Weighted clusters for the spin-1 Heisenberg model on a seven-coordinated tetragonal net, J = (1, 0.2, 0.6)

Spins 1 sit on an infinite seven-coordinated tetragonal net. Its 3D cell has four sites (A1 to A4), and A3(0,1,1) is A3 shifted by (0,1,1) cells. Each cell's 14 bonds form three symmetry classes:
class 1, J₁ = 1: A1–A3, A1–A3(0,1,1), A2–A4, A2–A4(−1,−1,0) (making chains)
class 2, J₂ = 0.2: A1–A4(1,0,1), A2–A3(0,0,1) (making dimers)
class 3, J₃ = 0.6: A1–A2, A1–A2(1,0,0), A1–A2(1,1,0), A1–A2(1,1,1), A3–A4, A3–A4(1,0,0), A3–A4(0,−1,0), A3–A4(0,−1,−1) (making separate nets)
H = Σ J Sᵢ·Sⱼ counts each bond once, with ħ = 1. Bound the ground-state energy per site, e.

Bounds are rounded outwards (lower ones down, upper ones up). Gaps and percentages come from the printed numbers.

Let c₁, c₂, c₃ be the means of ⟨S·S⟩ over each class. Then e = c₁ + 0.1 c₂ + 1.2 c₃. Adding angular momenta shows 2c₁ + 2c₃ ≥ −5 on a four-arm star (A1, A2, A3, A2(1,0,0), A3(0,1,1)), 2c₁ + c₂ + c₃ ≥ −5 on a four-arm star (A1, A2, A3, A3(0,1,1), A4(1,0,1)) and 2c₁ + 4c₃ ≥ −7 on a six-arm star (A1, A2, A3, A2(1,0,0), A2(1,1,0), A3(0,1,1), A2(1,1,1)). Multiplying by 0.25, 0.1 and 0.15 and summing gives e ≥ −2.8000.

Any state bounds e from above. These repeat a unit along the given cell vectors, perhaps with commuting or disjoint gates on top, so that interval arithmetic can evaluate them on the infinite lattice.
optimized unit | repeated by | e ≤
four unentangled spins | (1,0,0) (0,1,0) (0,0,1) | −2.1 + 10⁻⁶
four spins with 14 commuting gates exp(−iθSᶻSᶻ), one a bond, in local axes | (1,0,0) (0,1,0) (0,0,1) | −2.3150
two 10-site clusters | (2,1,1) (1,2,1) (0,1,2) | −2.2342
two 10-site clusters joined by six 3-site and one 2-site gate | (2,2,1) (1,0,1) (0,1,2) | −2.2908

For Anderson's cluster bound, spread one cell's total couplings, 4 for c₁, 0.4 for c₂ and 4.8 for c₃, over the matching terms in a cluster, to make an operator W. Averaged over its symmetry copies, ⟨W⟩ = 4e in the ground state, so e ≥ λ/4 for its lowest eigenvalue λ. The weights can be tuned, and other terms added with weights that cancel over equivalent places, since neither changes that average. These are five of 36 clusters tried with tuned weights, each the best trade-off of bound and simplicity in its size range, except IV, picked as a weaker contrast:
I, A1 with four of its seven neighbours: A1, A4(1,0,1), A3, A2, A2(1,1,0)
II, A1 with five of its seven neighbours: A1, A4(1,0,1), A2, A2(1,1,0), A3, A3(0,1,1)
III, A1 with its seven neighbours: A1, A4(1,0,1), A2, A2(1,1,0), A2(1,0,0), A2(1,1,1), A3, A3(0,1,1)
IV, a class-2 bond with four of its twelve neighbours and two further sites: A1, A4(1,0,1), A2, A2(1,1,0), A3(1,0,1), A3(1,1,2), A4, A1(1,0,1)
V, A1 with its seven neighbours and two further sites: A1, A4(1,0,1), A2, A2(1,1,0), A4, A3, A3(0,1,1), A1(−1,0,−1), A2(1,0,0), A2(1,1,1)

The table has certified lower bounds on e, with the number of free weights in brackets. The gap is from a row's best bound to the best trial state's energy, relative to that energy's magnitude, 2.3150.
cluster | sites | bonds by class | equal weights | tuned weights | added pair terms | added four-site terms | gap | seconds
I | 5 | 1+1+2 | −3.0481 | none free | none free | none free | 32% | <0.1
II | 6 | 2+1+2 | −2.8346 | none free | −2.8346 (2) | none free | 22% | 0.2
III | 8 | 2+1+4 | −2.6778 | −2.6778 (1) | −2.6778 (4) | none free | 16% | 0.2
IV | 8 | 4+1+4 | −3.3181 | none free | none free | none free | 43% | <0.1
V | 10 | 4+2+6 | −2.7145 | −2.6742 (4) | −2.6682 (18) | not run | 15% | 10
On V, tuned weights close 10% of the gap from −2.7145 and added pair terms 1.5%. The 6 sites of II beat the 8 of IV by 0.4835.

Number the sites of III from 1 to 8. Equal weights put 2 for c₁ on 1–7, 1–8; 0.4 for c₂ on 1–2; 1.2 for c₃ on 1–3, 1–4, 1–5, 1–6. For total Sᶻ = 4, 5, 6, 7, 8, W's lowest levels are −10.7112, −10.7112, −10.7112, −1.5354, 9.2000, and no other sector goes below the least of them. Interval Cholesky factorization proves W ≥ −10.7112, so e ≥ −2.6778.

The best lower bound is the table's entry for V with added pair terms, whose certificate isn't printed. So −2.6682 ≤ e ≤ −2.3150, which is 0.2150 to 0.5682 below the unentangled state's −2.1.
uncertified mean | optimum of cluster V | best trial state | difference × coefficient in e
c₁ | −1.2398 | −1.1561 | 0.0837
c₂ | −0.8938 | 0.8988 | 0.1793
c₃ | −1.1158 | −1.0407 | 0.0901
The last column adds up to 0.3531, which differs from cluster V's gap of 0.3532 owing to rounding.

Retuning cluster III, without added terms, at other values of J₃ gives these bounds, beside its uncertified means:
J₃ | e ≥ | c₁ | c₂ | c₃
0 | −1.5630 | −1.49 | −0.75 | 0.12
0.2 | −1.8648 | −1.42 | −0.89 | −0.89
0.4 | −2.2515 | −1.34 | −0.92 | −1.03
0.8 | −3.1259 | −1.21 | −0.92 | −1.14
1 | −3.5871 | −1.17 | −0.91 | −1.17
1.4 | −4.5332 | −1.09 | −0.89 | −1.20
Used as a trial state at another J₃, the original ground state has energy e + (2c₃)(J₃ − 0.6), which can't be below that row's bound. Since e ≤ −2.3150, J₃ = 1.4 gives c₃ ≥ (−4.5332 + 2.3150)/1.6 ≥ −1.387 and J₃ = 0 gives c₃ ≤ (−1.5630 + 2.3150)/(−1.2) ≤ −0.626.